# A lower bound from separate bonds, with squares for the couplings between them: 8 electrons in 6 orbitals of the molecule C=C=CO with its C3–O–H8 angle at 180°

The molecule C₃H₄O (SMILES C=C=CO, with its heavy atoms numbered from the left), with its C3–O–H8 angle set to 180°. Its heavy atoms lie in the xy plane. Bond lengths in Å: C2–C3 1.30; O–H8 0.96. We keep 8 electrons in 6 atom-centred combinations of RHF/6-31G orbitals, and freeze the other 22. They are 1 = sp(O→H8), 2 = s(H8), 3 = p(O), 4 = pz(O), 5 = pz(C2), 6 = pz(C3). Only the Coulomb integrals (pp|qq) and the larger exchange integrals (pq|pq) are kept, and the mean field of the others is included in h. Off-diagonal elements of h that are smaller than 20 millihartree are dropped.

H = Σ h_pq E_pq + ½ Σ (pq|rs) (E_pq E_rs − δ_qr E_ps), where E_pq = a†_p↑ a_q↑ + a†_p↓ a_q↓. It is defined by these rounded integrals, in millihartree, with h_pq = h_qp and (pq|rs) = (qp|rs) = (rs|pq). Any others are zero.
h11 = −5171, h22 = −3056, h33 = −4402, h44 = −4432, h55 = −1927, h66 = −2607, h12 = −528, h45 = 22, h46 = −128, h56 = −179
(11|11) = 1046, (11|22) = 553, (11|33) = 782, (11|44) = 795, (11|55) = 196, (11|66) = 296, (22|22) = 710, (22|33) = 446, (22|44) = 451, (22|55) = 162, (22|66) = 225, (33|33) = 756, (33|44) = 689, (33|55) = 214, (33|66) = 328, (44|44) = 777, (44|55) = 211, (44|66) = 332, (55|55) = 630, (55|66) = 342, (66|66) = 627
(13|13) = 125, (14|14) = 129, (34|34) = 38

Proved bounds are rounded outwards, the gaps between them come from the printed numbers, and a number after “at most” is rounded up. Means, estimates and other approximate numbers below are rounded one at a time, so a list of them can miss its exact total in the last digit, and one that shows as zero may just be small. The bounds and gains that are used to compare choices come from unrounded coefficients, so a proof with rounded ones can differ from them. Choices that are combined are tuned again together, so their gains do not simply add.

The aim is to bound the lowest energy E of 8 electrons from below, while solving nothing larger than two orbitals. Write E12 for E_pq with p = 1 and q = 2, n1 = E11, T12 = E12 + E21, d1 = n1 (n1 − 1)/2 for double occupation, and |X|² = X†X.

An exchange integral K = (pq|pq) contributes −½ K n_p n_q − 2K S_p·S_q + K P_pq to H, where S_p is the spin in orbital p and P_pq = (E_pq² + E_qp²)/2 moves a pair. Between fragments, count its first term as part of the Coulomb repulsion.

## Choosing the fragments

Keep together pairs of orbitals that form bonds in the Hartree–Fock state, and give each fragment the number of electrons that it has there, rounded:
A: orbitals 1 and 2, joined by h12 = −528, with two electrons
B: orbital 3, with two electrons
C: orbital 4, with two electrons
F: orbitals 5 and 6, joined by h56 = −179, with two electrons
Solving each bond in the mean field of the rest gives occupations near m = (1.5, 0.5, 2, 2, 1, 1). The potential that these put on each orbital from the other fragments is (3392, 2181, 3184.25, 3204.25, 1225, 1876.5). Measure each fragment's excess of electrons Q, and each bond's dipole D, from them:
QA = n1 + n2 − 2, QB = n3 − 2, QC = n4 − 2, QF = n5 + n6 − 2
DA = (n1 − n2)/2 − 0.5, DF = (n5 − n6)/2

Then, with the mean field's double counting as the constant,
H = −11028.5 + HA + HB + HC + HF + W + 22 T45 − 128 T46 − 250 S1·S3 + 125 P13 − 258 S1·S4 + 129 P14 − 76 S3·S4 + 38 P34
HA = −1779 n1 − 875 n2 + 1046 d1 + 710 d2 + 553 n1 n2 − 528 T12
HB = −1217.75 n3 + 756 d3
HC = −1227.75 n4 + 777 d4
HF = −702 n5 − 730.5 n6 + 630 d5 + 627 d6 + 342 n5 n6 − 179 T56
W = 582.75 QA QB + 590.75 QA QC + 219.75 QA QF − 81.5 QA DF + 670 QB QC + 271 QB QF + 273.5 QB DA − 114 QB DF + 271.5 QC QF + 279.5 QC DA − 121 QC DF + 52.5 QF DA − 37 DA DF

## A trial state

Each bond's lowest singlet comes from a 3 × 3 matrix. With the electrons created in the order of their orbitals, up before down, the fragments' states are close to
φA = 50|20⟩ + 32|↑↓⟩ − 32|↓↑⟩ + 16|02⟩, with ⟨HA⟩ ≈ −3186.9 and ⟨DA²⟩ ≈ 0.36
φB = |2⟩, with ⟨HB⟩ ≈ −1679.5
φC = |2⟩, with ⟨HC⟩ ≈ −1678.5
φF = 32|20⟩ + 50|↑↓⟩ − 50|↓↑⟩ + 36|02⟩, with ⟨HF⟩ ≈ −1333.4 and ⟨DF²⟩ ≈ 0.32
From the unrounded means, their product Φ has an energy of about −18906.8. Mixing in a little of what the couplings do to it, in amounts that are tuned numerically with the whole of H, gives
ψ = (1 − 0.05 E54 + 0.22 E64) Φ
and summing exactly over its determinants shows that E ≤ −18947.2.

## A first bound

Each T lies between −2 and 2, so the hops between fragments contribute at least −300. Each P_pq − 2 S_p·S_q is at least −1, as its two parts act on different occupations, so the exchange contributes at least −292. W has only cross terms, and since 2xy ≥ −x² − y², it becomes a sum of squares once enough of each Q² and D² is added. What is added is subtracted from that fragment's Hamiltonian. The amounts are tuned numerically. A Q² costs nothing so long as the fragment still prefers its own number of electrons, but a D² costs its mean value, so the tuning keeps those small.

Completing squares exactly, with the last Q eliminated, confirms that
W + 488 QA² + 389 QB² + 389 QC² + 298 QF² + 98 DA² + 15 DF² ≥ 0.
Subtract from each fragment's Hamiltonian all the terms that were added for it to complete squares, and also μQ, with μ = −54, which changes nothing as the Q add up to zero. Its lowest levels with each number of electrons, rounded down, are then these.

| fragment | 0 | 1 | 2 | 3 | 4 |
| --- | --- | --- | --- | --- | --- |
| A | −2084.5 | −2582.3 | −3222.5 | −3058.0 | −3208.5 |
| B | −1664.0 | −1660.8 | −1679.5 | none | none |
| C | −1664.0 | −1670.8 | −1678.5 | none | none |
| F | −1300.0 | −1251.6 | −1338.2 | −1263.7 | −1324.0 |

Adding the lowest of each gives E ≥ −11028.5 − 300 − 292 − 3222.5 − 1679.5 − 1678.5 − 1338.2 = −19539.2.

The lower bound is at most 592.0 below the upper bound. Evaluating each nonnegative part in ψ shows where that slack lies.

| part | slack |
| --- | --- |
| the bound on the hops | 227.6 |
| the bound on the exchange | 292.0 |
| the quadratic form | 66.0 |
| fragment A, above its lowest level | 0.7 |
| fragment B, above its lowest level | 0.0 |
| fragment C, above its lowest level | 0.5 |
| fragment F, above its lowest level | 5.2 |

## What to improve

The couplings lower the energy from Φ to ψ by only about 40.4, as they act at second order, while this bound pays for them at first order. The cure is to use squares whose large part gives zero on Φ.

For the hops, it may help to use each bond's bonding and antibonding orbitals, which are nearly full and nearly empty unless the bond is stretched. Name them after the bond, with a star for antibonding. Before normalizing, simple ones are
A = (2, 1) and A* = (1, −2) on orbitals 1 and 2, with ⟨nA*⟩ ≈ 0.02 in φA
F = (1, 1) and F* = (1, −1) on orbitals 5 and 6, with ⟨nF*⟩ ≈ 0.07 in φF
Between the normalized orbitals, the hops are
−(106/√2) T(4, F) + (150/√2) T(4, F*)

With the best coefficients, better squares would gain this much (computed, not proved).

| better squares for | gain |
| --- | --- |
| the hops as they stand | 190.3 |
| the hops in terms of bonding and antibonding orbitals | 184.4 |
| the exchange | 270.8 |
| the dipoles | 37.3 |

Combined with the exchange and the dipoles, the two ways of treating the hops would gain about 542.2 and 540.8 in all, when tuned together. Treat the hops as they stand, the exchange and the dipoles.

Besides rounding, two things can make a proof fall short: its tuning leaves safety margins, and it doesn't split a coupling between two fragments if either unrounded part would be under a fifth of it.

## Squares for the charge transfer

Let [Q > 0] and [Q < 0] project on too many and too few electrons in the fragment of orbital p. Removing an electron from p either starts from Q > 0 or ends at Q < 0, so, summing over spin,
|α a_p [Q > 0] + τ a_q|²/α + |α′ a_p† [Q < 0] − τ a_q†|²/α′ = τ T_pq + α n_p [Q > 0] + (τ²/α) n_q + α′ (2 − n_p) [Q < 0] + (τ²/α′)(2 − n_q).
The terms with α and α′ act only on ionized fragments, whose levels have room to come down. A hop's coefficient can be split into a part τ for each of its ends, to use the room in both fragments. With tuned values, and rounding up,
17 T45 + 25(2 − n4) [QC < 0] + 11.6(2 − n5) ≥ 0
5 T45 + 26 n5 [QF > 0] + n4 + 274(2 − n5) [QF < 0] + 0.1(2 − n4) ≥ 0
−128 T46 + 218(2 − n4) [QC < 0] + 75.2(2 − n6) ≥ 0

## Squares for the exchange

The spin S_p of one orbital in a bond turns the bond's singlet into its triplet. So does the anti-Hermitian spin current S_pq − S_qp, where S_pq = ½ a_p† σ a_q with σ the Pauli matrices. A combination Y of the two annihilates the singlet if, apart from its sign, the current's coefficient is the covalent amplitude divided by the sum of the ionic ones. Rounding that gives
Y1 = S1 − 0.48(S12 − S21)

The spin of a filled or empty orbital gives zero on Φ as it is, so there Y_p = S_p. For a spin S_r in another fragment, summing over components, |α Y_p + ½ τ S_r|²/α = τ S_p·S_r + α |Y_p|² + (τ²/4α) S_r², and α can grow until an excited level of p's fragment comes down to its ground state. With tuned values, and rounding up,
−250 S1·S3 + 57.5|Y1|² + 272 S3² ≥ 0
−258 S1·S4 + 244|Y1|² + 68.3 S4² ≥ 0
−38 S3·S4 + 78 S3² + 4.7 S4² ≥ 0
−38 S3·S4 + 4.7 S4² + 78 S3² ≥ 0

Removing a pair from orbital p, with b_p = a_p↓ a_p↑, either starts from Q > 0 in its fragment or ends at Q < −1. With brackets for the projectors on these, and e_p = 1 − n_p + d_p for an empty orbital, the squares |α b_p [Q > 0] + τ b_q|²/α + |α′ b_p† [Q < −1] + τ b_q†|²/α′ give, after rounding up,
125 P13 + 607 e3 [QB < −1] + 25.8 e1 ≥ 0
129 P14 + 193 e4 [QC < −1] + 86.3 e1 ≥ 0
19 P34 + 61 e3 [QB < −1] + 6 e4 ≥ 0
19 P34 + 6 e4 [QC < −1] + 61 e3 ≥ 0

## Squares for the dispersion

Give half of each product of two dipoles to each of its bonds. The terms of W with a dipole are then Σ D V, where the fields are
VA = 273.5 QB + 279.5 QC + 52.5 QF − 18.5 DF
VF = −81.5 QA − 114 QB − 121 QC − 18.5 DA
D doesn't vanish on a bond's state φ, but the anti-Hermitian current E_pq − E_qp excites φ in nearly the same way. So R = D + y (E_pq − E_qp) nearly annihilates it, when y minimizes the length of Rφ:
RA = DA − 0.4(E12 − E21), with ⟨|RA|²⟩ ≈ 0.003 in φA
RF = DF − 0.34(E56 − E65), with ⟨|RF|²⟩ ≈ 0.002 in φF
The current drops out of the cross term of the square w |R + V/2w|² = w |R|² + D V + V²/4w, because it commutes with V. That replaces D V by −V²/4w, a polarization energy, and subtracts w |R|² from the bond's Hamiltonian. So w can grow until that brings one of the bond's other levels down to φ. Tuning all the coefficients together gives w = 341 for A and w = 226 for F. What is left of W is its terms with two Q, which we call W′.

## The improved bound

Completing squares exactly, with the last Q eliminated, confirms that
W′ − VA²/1364 − VF²/904 + 325 QA² + 331 QB² + 340 QC² + 115 QF² + 2 DA² + 6 DF² ≥ 0.
Subtract from each fragment's Hamiltonian all the terms that were added for it to complete squares, and also μQ, with μ = 195, which changes nothing as the Q add up to zero. Its lowest levels with each number of electrons, rounded down, are then these.

| fragment | 0 | 1 | 2 | 3 | 4 |
| --- | --- | --- | --- | --- | --- |
| A | −1107.9 | −2344.8 | −3195.6 | −3191.3 | −3115.8 |
| B | −1663.0 | −1674.8 | −1679.5 | none | none |
| C | −1661.2 | −1675.2 | −1680.5 | none | none |
| F | −791.6 | −1418.8 | −1423.4 | −1419.0 | −1142.0 |

Adding the lowest of each gives E ≥ −11028.5 − 3195.6 − 1679.5 − 1680.5 − 1423.4 = −19007.5.

The lower bound is at most 60.3 below the upper bound. Evaluating each nonnegative part in ψ shows where that slack lies.

| part | slack |
| --- | --- |
| the squares for T45 | 7.1 |
| the squares for T46 | 21.8 |
| the squares for S1·S3 | 0.0 |
| the squares for P13 | 1.4 |
| the squares for S1·S4 | 3.3 |
| the squares for P14 | 4.6 |
| the squares for S3·S4 | 0.5 |
| the squares for P34 | 0.0 |
| the square with RA | 4.0 |
| the square with RF | 1.0 |
| the quadratic form | 10.9 |
| fragment A, above its lowest level | 1.0 |
| fragment B, above its lowest level | 0.0 |
| fragment C, above its lowest level | 0.3 |
| fragment F, above its lowest level | 4.5 |
| rounding of the total and of the rows above | −0.1 |

## Result

So −19007.5 ≤ E ≤ −18947.2 is proved for this Hamiltonian. The window is 60.3 millihartree wide. Diagonalizing in floating point gives E ≈ −18950.7, which isn't part of the proof.

# The same method for two C–H σ bonds and one lone pair of the molecule C=CSC

The molecule C₃H₆S (SMILES C=CSC, with its heavy atoms numbered from the left). Bond lengths in Å: C4–H9 1.08; C4–H10 1.09. We keep 6 electrons in 5 atom-centred combinations of RHF/6-31G orbitals, and freeze the other 34. They are 1 = sp(C4→H9), 2 = s(H9), 3 = sp(C4→H10), 4 = s(H10), 5 = sp(S). Only the Coulomb integrals (pp|qq) and the larger exchange integrals (pq|pq) are kept, and the mean field of the others is included in h. Off-diagonal elements of h that are smaller than 20 millihartree are dropped.

H = Σ h_pq E_pq + ½ Σ (pq|rs) (E_pq E_rs − δ_qr E_ps), where E_pq = a†_p↑ a_q↑ + a†_p↓ a_q↓. It is defined by these rounded integrals, in units of 5 millihartree, with h_pq = h_qp and (pq|rs) = (qp|rs) = (rs|pq). Any others are zero.
h11 = −499, h22 = −385, h33 = −495, h44 = −377, h55 = −419, h12 = −81, h13 = −10, h14 = −10, h15 = −4, h23 = −10, h24 = −13, h34 = −81, h35 = 7, h45 = −4
(11|11) = 157, (11|22) = 98, (11|33) = 129, (11|44) = 75, (11|55) = 47, (22|22) = 165, (22|33) = 75, (22|44) = 52, (22|55) = 41, (33|33) = 157, (33|44) = 98, (33|55) = 46, (44|44) = 164, (44|55) = 37, (55|55) = 116
(13|13) = 14

The aim is to bound the lowest energy E of 6 electrons from below, while solving nothing larger than two orbitals.

## Choosing the fragments

Keep together pairs of orbitals that form bonds in the Hartree–Fock state, and give each fragment the number of electrons that it has there, rounded:
A: orbitals 1 and 2, joined by h12 = −81, with two electrons
B: orbitals 3 and 4, joined by h34 = −81, with two electrons
C: orbital 5, with two electrons
Solving each bond in the mean field of the rest gives occupations near m = (1.1, 0.9, 1.1, 0.9, 2). The potential that these put on each orbital from the other fragments is (295.7, 211.3, 293.7, 203.3, 172.5). Measure each fragment's excess of electrons Q, and each bond's dipole D, from them:
QA = n1 + n2 − 2, QB = n3 + n4 − 2, QC = n5 − 2
DA = (n1 − n2)/2 − 0.1, DB = (n3 − n4)/2 − 0.1

Then, with the mean field's double counting as the constant,
H = −683.24 + HA + HB + HC + W − 10 T13 − 10 T14 − 4 T15 − 10 T23 − 13 T24 + 7 T35 − 4 T45 − 28 S1·S3 + 14 P13
HA = −203.3 n1 − 173.7 n2 + 157 d1 + 165 d2 + 98 n1 n2 − 81 T12
HB = −201.3 n3 − 173.7 n4 + 157 d3 + 164 d4 + 98 n3 n4 − 81 T34
HC = −246.5 n5 + 116 d5
W = 81 QA QB + 44 QA QC + 35 QA DB + 41.5 QB QC + 35 QB DA + 6 QC DA + 9 QC DB + 24 DA DB

## A trial state

Each bond's lowest singlet comes from a 3 × 3 matrix. With the electrons created in the order of their orbitals, up before down, the fragments' states are close to
φA = 49|20⟩ + 50|↑↓⟩ − 50|↓↑⟩ + 35|02⟩, with ⟨HA⟩ ≈ −414.85 and ⟨DA²⟩ ≈ 0.40
φB = 48|20⟩ + 50|↑↓⟩ − 50|↓↑⟩ + 35|02⟩, with ⟨HB⟩ ≈ −412.72 and ⟨DB²⟩ ≈ 0.40
φC = |2⟩, with ⟨HC⟩ ≈ −377.00
From the unrounded means, their product Φ has an energy of about −1887.80. Mixing in a little of what the couplings do to it, in amounts that are tuned numerically with the whole of H, gives
ψ = (1 − 0.06 DA DB + 0.01 E15 + 0.02 E23 + 0.02 E24 − 0.03 E35 + 0.02 E41 + 0.02 E42 + 0.02 E45) Φ
and summing exactly over its determinants shows that E ≤ −1888.74.

## A first bound

Each T lies between −2 and 2, so the hops between fragments contribute at least −116. Each P_pq − 2 S_p·S_q is at least −1, as its two parts act on different occupations, so the exchange contributes at least −14.

Completing squares exactly, with the last Q eliminated, confirms that
W + 99.3 QA² + 99.5 QB² + 44.2 QC² + 17.3 DA² + 17.2 DB² ≥ 0.
Subtract from each fragment's Hamiltonian all the terms that were added for it to complete squares, and also μQ, with μ = −9, which changes nothing as the Q add up to zero. Its lowest levels with each number of electrons, rounded down, are then these.

| fragment | 0 | 1 | 2 | 3 | 4 |
| --- | --- | --- | --- | --- | --- |
| A | −415.38 | −383.35 | −422.02 | −386.08 | −419.38 |
| B | −416.18 | −382.37 | −419.87 | −383.46 | −417.18 |
| C | −194.80 | −299.70 | −377.00 | none | none |

Adding the lowest of each gives E ≥ −683.24 − 116 − 14 − 422.02 − 419.87 − 377 = −2032.13.

The lower bound is at most 143.39 below the upper bound.

| part | slack |
| --- | --- |
| the bound on the hops | 114.40 |
| the bound on the exchange | 14.02 |
| the quadratic form | 13.86 |
| fragment A, above its lowest level | 0.37 |
| fragment B, above its lowest level | 0.55 |
| fragment C, above its lowest level | 0.19 |

## What to improve

The couplings lower the energy from Φ to ψ by only about 0.94, as they act at second order, while this bound pays for them at first order.

For the hops, it may help to use each bond's bonding and antibonding orbitals, which are nearly full and nearly empty unless the bond is stretched. Before normalizing, simple ones are
A = (1, 1) and A* = (1, −1) on orbitals 1 and 2, with ⟨nA*⟩ ≈ 0.03 in φA
B = (1, 1) and B* = (1, −1) on orbitals 3 and 4, with ⟨nB*⟩ ≈ 0.03 in φB
Between the normalized orbitals, the hops are
−21.5 T(A, B) + 1.5 T(A, B*) + 1.5 T(A*, B) − 1.5 T(A*, B*) − (4/√2) T(A, 5) − (4/√2) T(A*, 5) + (3/√2) T(B, 5) + (11/√2) T(B*, 5)

With the best coefficients, better squares would gain this much (computed, not proved).

| better squares for | gain |
| --- | --- |
| the hops as they stand | 70.17 |
| the hops in terms of bonding and antibonding orbitals | 111.80 |
| the exchange | 11.13 |
| the dipoles | 13.30 |

Combined with the exchange and the dipoles, the two ways of treating the hops would gain about 101.69 and 138.01 in all, when tuned together. Treat the hops in terms of bonding and antibonding orbitals, the exchange and the dipoles.

## Squares for the hops that Pauli's principle blocks

A hop τ T between two nearly full orbitals p and q can hardly act. Summing over spin, |α a_p† − τ a_q†|²/α = τ T_pq + α (2 − n_p) + (τ²/α)(2 − n_q), in which both new terms nearly vanish on Φ. Between two nearly empty orbitals, use |α a_p + τ a_q|²/α in the same way. With α tuned, and rounding up,
−21.5 T(A, B) + 21.11(2 − nA) + 21.9(2 − nB) ≥ 0
−1.5 T(A*, B*) + 1.5 nA* + 1.5 nB* ≥ 0
−(4/√2) T(A, 5) + 1.3(2 − nA) + 6.2(2 − n5) ≥ 0
(3/√2) T(B, 5) + 0.98(2 − nB) + 4.6(2 − n5) ≥ 0

## Squares for the charge transfer

With tuned values, and rounding up,
1.5 T(A, B*) + 2.8 nA [QA > 0] + 0.81 nB* + 31(2 − nA) [QA < 0] + 0.08(2 − nB*) ≥ 0
1.5 T(A*, B) + 2.8 nB [QB > 0] + 0.81 nA* + 33(2 − nB) [QB < 0] + 0.07(2 − nA*) ≥ 0
−(4/√2) T(A*, 5) + 36(2 − n5) [QC < 0] + 0.23(2 − nA*) ≥ 0
(11/√2) T(B*, 5) + 101(2 − n5) [QC < 0] + 0.6(2 − nB*) ≥ 0

## Squares for the exchange

The spin S_p of one orbital in a bond turns the bond's singlet into its triplet. So does the anti-Hermitian spin current S_pq − S_qp, where S_pq = ½ a_p† σ a_q with σ the Pauli matrices. A combination Y of the two annihilates the singlet if, apart from its sign, the current's coefficient is the covalent amplitude divided by the sum of the ionic ones. Rounding that gives
Y1 = S1 − 0.6(S12 − S21)
Y3 = S3 − 0.6(S34 − S43)

With tuned values, and rounding up,
−15 S1·S3 + 75|Y1|² + 0.75 S3² ≥ 0
−13 S1·S3 + 67|Y3|² + 0.64 S1² ≥ 0

Removing a pair from orbital p, with b_p = a_p↓ a_p↑, either starts from Q > 0 in its fragment or ends at Q < −1. With brackets for the projectors on these, and e_p = 1 − n_p + d_p for an empty orbital, the squares |α b_p [Q > 0] + τ b_q|²/α + |α′ b_p† [Q < −1] + τ b_q†|²/α′ give
7 P13 + 46 d1 [QA > 0] + 1.07 d3 + 113 e1 [QA < −1] + 0.44 e3 ≥ 0
7 P13 + 47 d3 [QB > 0] + 1.05 d1 + 99 e3 [QB < −1] + 0.5 e1 ≥ 0

## Squares for the dispersion

The terms of W with a dipole are then Σ D V, where the fields are
VA = 35 QB + 6 QC + 12 DB
VB = 35 QA + 9 QC + 12 DA
D doesn't vanish on a bond's state φ, but the anti-Hermitian current E_pq − E_qp excites φ in nearly the same way. So R = D + y (E_pq − E_qp) nearly annihilates it, when y minimizes the length of Rφ:
RA = DA − 0.41(E12 − E21), with ⟨|RA|²⟩ ≈ 0.002 in φA
RB = DB − 0.41(E34 − E43), with ⟨|RB|²⟩ ≈ 0.001 in φB
Tuning all the coefficients together gives w = 46.9 for A and w = 51.3 for B.

## The improved bound

Completing squares exactly, with the last Q eliminated, confirms that
W′ − VA²/187.6 − VB²/205.2 + 57.6 QA² + 59 QB² + 1.1 DA² + 1.2 DB² ≥ 0.
Subtract from each fragment's Hamiltonian all the terms that were added for it to complete squares, and also μQ, with μ = 19, which changes nothing as the Q add up to zero. Its lowest levels with each number of electrons, rounded down, are then these.

| fragment | 0 | 1 | 2 | 3 | 4 |
| --- | --- | --- | --- | --- | --- |
| A | −413.80 | −416.17 | −417.64 | −416.13 | −366.15 |
| B | −411.09 | −413.24 | −416.27 | −415.02 | −369.82 |
| C | −257.60 | −375.30 | −377.00 | none | none |

Adding the lowest of each gives E ≥ −683.24 − 417.64 − 416.27 − 377 = −1894.15.

The lower bound is at most 5.41 below the upper bound.

| part | slack |
| --- | --- |
| the squares for T(A, B) | 0.93 |
| the squares for T(A, B*) | 0.09 |
| the squares for T(A*, B) | 0.08 |
| the squares for T(A*, B*) | 0.11 |
| the squares for T(A, 5) | 0.06 |
| the squares for T(A*, 5) | 0.47 |
| the squares for T(B, 5) | 0.06 |
| the squares for T(B*, 5) | 0.37 |
| the squares for S1·S3 | 0.70 |
| the squares for P13 | 0.83 |
| the square with RA | 0.25 |
| the square with RB | 0.19 |
| the quadratic form | 0.41 |
| fragment A, above its lowest level | 0.46 |
| fragment B, above its lowest level | 0.40 |
| fragment C, above its lowest level | 0.00 |

## Result

So −1894.15 ≤ E ≤ −1888.74 is proved for this Hamiltonian. The window is 5.41 wide (about 27 millihartree). Diagonalizing in floating point gives E ≈ −1889.03, which isn't part of the proof.